Testing eleven moments of two boson modes

The a are boson annihilation operators. Does any state have these means?
  (a) ⟨a₁²⟩ = −0.7, ⟨a₂²⟩ = 0.5, ⟨a₁a₂⟩ = 1, ⟨a₁³a₂⟩ = −0.3, ⟨a₁†a₁⟩ = 2.45, ⟨a₂†a₁⟩ = 0.2, ⟨a₂†a₂⟩ = 1.6, ⟨a₂†a₁³⟩ = 0.5, ⟨a₁†²a₁²⟩ = 0.6, ⟨a₁†a₁a₂²⟩ = 0.5, ⟨a₁†a₂†a₁a₂⟩ = 0.2
  (b) ⟨a₁²⟩ = 0.32, ⟨a₂²⟩ = 0.46, ⟨a₁a₂⟩ = 0.24, ⟨a₁³a₂⟩ = 0, ⟨a₁†a₁⟩ = 1.04, ⟨a₂†a₁⟩ = 0.88, ⟨a₂†a₂⟩ = 0.56, ⟨a₂†a₁³⟩ = 0, ⟨a₁†²a₁²⟩ = 0.64, ⟨a₁†a₁a₂²⟩ = 0.2, ⟨a₁†a₂†a₁a₂⟩ = 0.36
  (c) ⟨a₁²⟩ = −0.3, ⟨a₂²⟩ = −0.2, ⟨a₁a₂⟩ = 0.65, ⟨a₁³a₂⟩ = 0.4, ⟨a₁†a₁⟩ = 0.15, ⟨a₂†a₁⟩ = 0.8, ⟨a₂†a₂⟩ = 1.35, ⟨a₂†a₁³⟩ = −0.2, ⟨a₁†²a₁²⟩ = 0.3, ⟨a₁†a₁a₂²⟩ = 0, ⟨a₁†a₂†a₁a₂⟩ = 0.05
  (d) ⟨a₁²⟩ = −0.4, ⟨a₂²⟩ = 0.8, ⟨a₁a₂⟩ = −0.2, ⟨a₁³a₂⟩ = 0.3, ⟨a₁†a₁⟩ = 0.38, ⟨a₂†a₁⟩ = 0.48, ⟨a₂†a₂⟩ = 1.14, ⟨a₂†a₁³⟩ = 0.2, ⟨a₁†²a₁²⟩ = 0.2, ⟨a₁†a₁a₂²⟩ = 0.2, ⟨a₁†a₂†a₁a₂⟩ = 0.08

(a) For A = x₁ + x₂·a₁†a₂† + x₃·a₁†a₂ + x₄·a₁² with real x, every state has ⟨A†A⟩ = xᵀMx ≥ 0. Here Mᵢⱼ is the real part of ⟨Oᵢ†Oⱼ⟩, for the operators O in A. The given means are real, so the adjoint of each operator has the same mean:
  M₁₁ = 1; M₁₂ = ⟨a₁a₂⟩; M₁₃ = ⟨a₂†a₁⟩; M₁₄ = ⟨a₁²⟩
  M₂₂ = 1 + ⟨a₁†a₁⟩ + ⟨a₂†a₂⟩ + ⟨a₁†a₂†a₁a₂⟩; M₂₃ = ⟨a₂²⟩ + ⟨a₁†a₁a₂²⟩; M₂₄ = ⟨a₁³a₂⟩
  M₃₃ = ⟨a₂†a₂⟩ + ⟨a₁†a₂†a₁a₂⟩; M₃₄ = ⟨a₂†a₁³⟩
  M₄₄ = ⟨a₁†²a₁²⟩
With the given numbers, M = [[1, 1, 0.2, −0.7], [1, 5.25, 1, −0.3], [0.2, 1, 1.8, 0.5], [−0.7, −0.3, 0.5, 0.6]]. No principal 2 × 2 minor is negative. Completing squares,
  20xᵀMx = (1/3)(−7x₁ − 3x₂ + 5x₃ + 6x₄)² + (1/33)(11x₁ + 39x₂ + 47x₃)² + (3/2255)(205x₂ − 112x₃)² − (11472/205)x₃².

The squared forms are independent, so a negative coefficient makes xᵀMx negative for some x, and no state has these means. For example, A = 2 + 2a₁² − a₁†a₂ demands 4 − 4⟨a₂†a₁⟩ + 8⟨a₁²⟩ + ⟨a₂†a₂⟩ − 4⟨a₂†a₁³⟩ + ⟨a₁†a₂†a₁a₂⟩ + 4⟨a₁†²a₁²⟩ ≥ 0, but 4 − 4·0.2 + 8·(−0.7) + 1.6 − 4·0.5 + 0.2 + 4·0.6 = −0.2.

(b) With the given numbers, M = [[1, 0.24, 0.88, 0.32], [0.24, 2.96, 0.66, 0], [0.88, 0.66, 0.92, 0], [0.32, 0, 0, 0.64]]. Completing squares,
  50xᵀMx = 8(x₁ + 2x₄)² + (2/21)(21x₁ + 6x₂ + 22x₃)² + (11/644)(92x₂ + 13x₃)² − (823/276)x₃².

No state has these means: A = 4 − 2a₁² − 4a₁†a₂ + a₁†a₂† demands 17 + 8⟨a₁a₂⟩ − 32⟨a₂†a₁⟩ − 16⟨a₁²⟩ + ⟨a₁†a₁⟩ − 8⟨a₂²⟩ + 17⟨a₂†a₂⟩ − 4⟨a₁³a₂⟩ + 16⟨a₂†a₁³⟩ − 8⟨a₁†a₁a₂²⟩ + 17⟨a₁†a₂†a₁a₂⟩ + 4⟨a₁†²a₁²⟩ ≥ 0, but 17 + 8·0.24 − 32·0.88 − 16·0.32 + 1.04 − 8·0.46 + 17·0.56 − 8·0.2 + 17·0.36 + 4·0.64 = −0.4.

(c) With the given numbers, M = [[1, 0.65, 0.8, −0.3], [0.65, 2.55, −0.2, 0.4], [0.8, −0.2, 1.4, −0.2], [−0.3, 0.4, −0.2, 0.3]]. Completing squares,
  20xᵀMx = (2/3)(−3x₁ + 4x₂ − 2x₃ + 3x₄)² + (1/14)(14x₁ + 21x₂ + 12x₃)² + (1/318)(53x₂ − 100x₃)² − (6084/371)x₃².

No state has these means: A = 2 + 2a₁² − a₁†a₂ − a₁†a₂† demands 5 − 4⟨a₁a₂⟩ − 4⟨a₂†a₁⟩ + 8⟨a₁²⟩ + ⟨a₁†a₁⟩ + 2⟨a₂²⟩ + 2⟨a₂†a₂⟩ − 4⟨a₁³a₂⟩ − 4⟨a₂†a₁³⟩ + 2⟨a₁†a₁a₂²⟩ + 2⟨a₁†a₂†a₁a₂⟩ + 4⟨a₁†²a₁²⟩ ≥ 0, but 5 − 4·0.65 − 4·0.8 + 8·(−0.3) + 0.15 + 2·(−0.2) + 2·1.35 − 4·0.4 − 4·(−0.2) + 2·0.05 + 4·0.3 = −0.25.

(d) With the given numbers, M = [[1, −0.2, 0.48, −0.4], [−0.2, 2.6, 1, 0.3], [0.48, 1, 1.22, 0.2], [−0.4, 0.3, 0.2, 0.2]]. Completing squares,
  50xᵀMx = (5/2)(−4x₁ + 3x₂ + 2x₃ + 2x₄)² + (2/5)(5x₁ + 10x₂ + 22x₃)² + (1/270)(135x₂ − 106x₃)² − (24869/135)x₃².

No state has these means: A = 1 + 2a₁² − a₁†a₂ demands 1 − 2⟨a₂†a₁⟩ + 4⟨a₁²⟩ + ⟨a₂†a₂⟩ − 4⟨a₂†a₁³⟩ + ⟨a₁†a₂†a₁a₂⟩ + 4⟨a₁†²a₁²⟩ ≥ 0, but 1 − 2·0.48 + 4·(−0.4) + 1.14 − 4·0.2 + 0.08 + 4·0.2 = −0.34.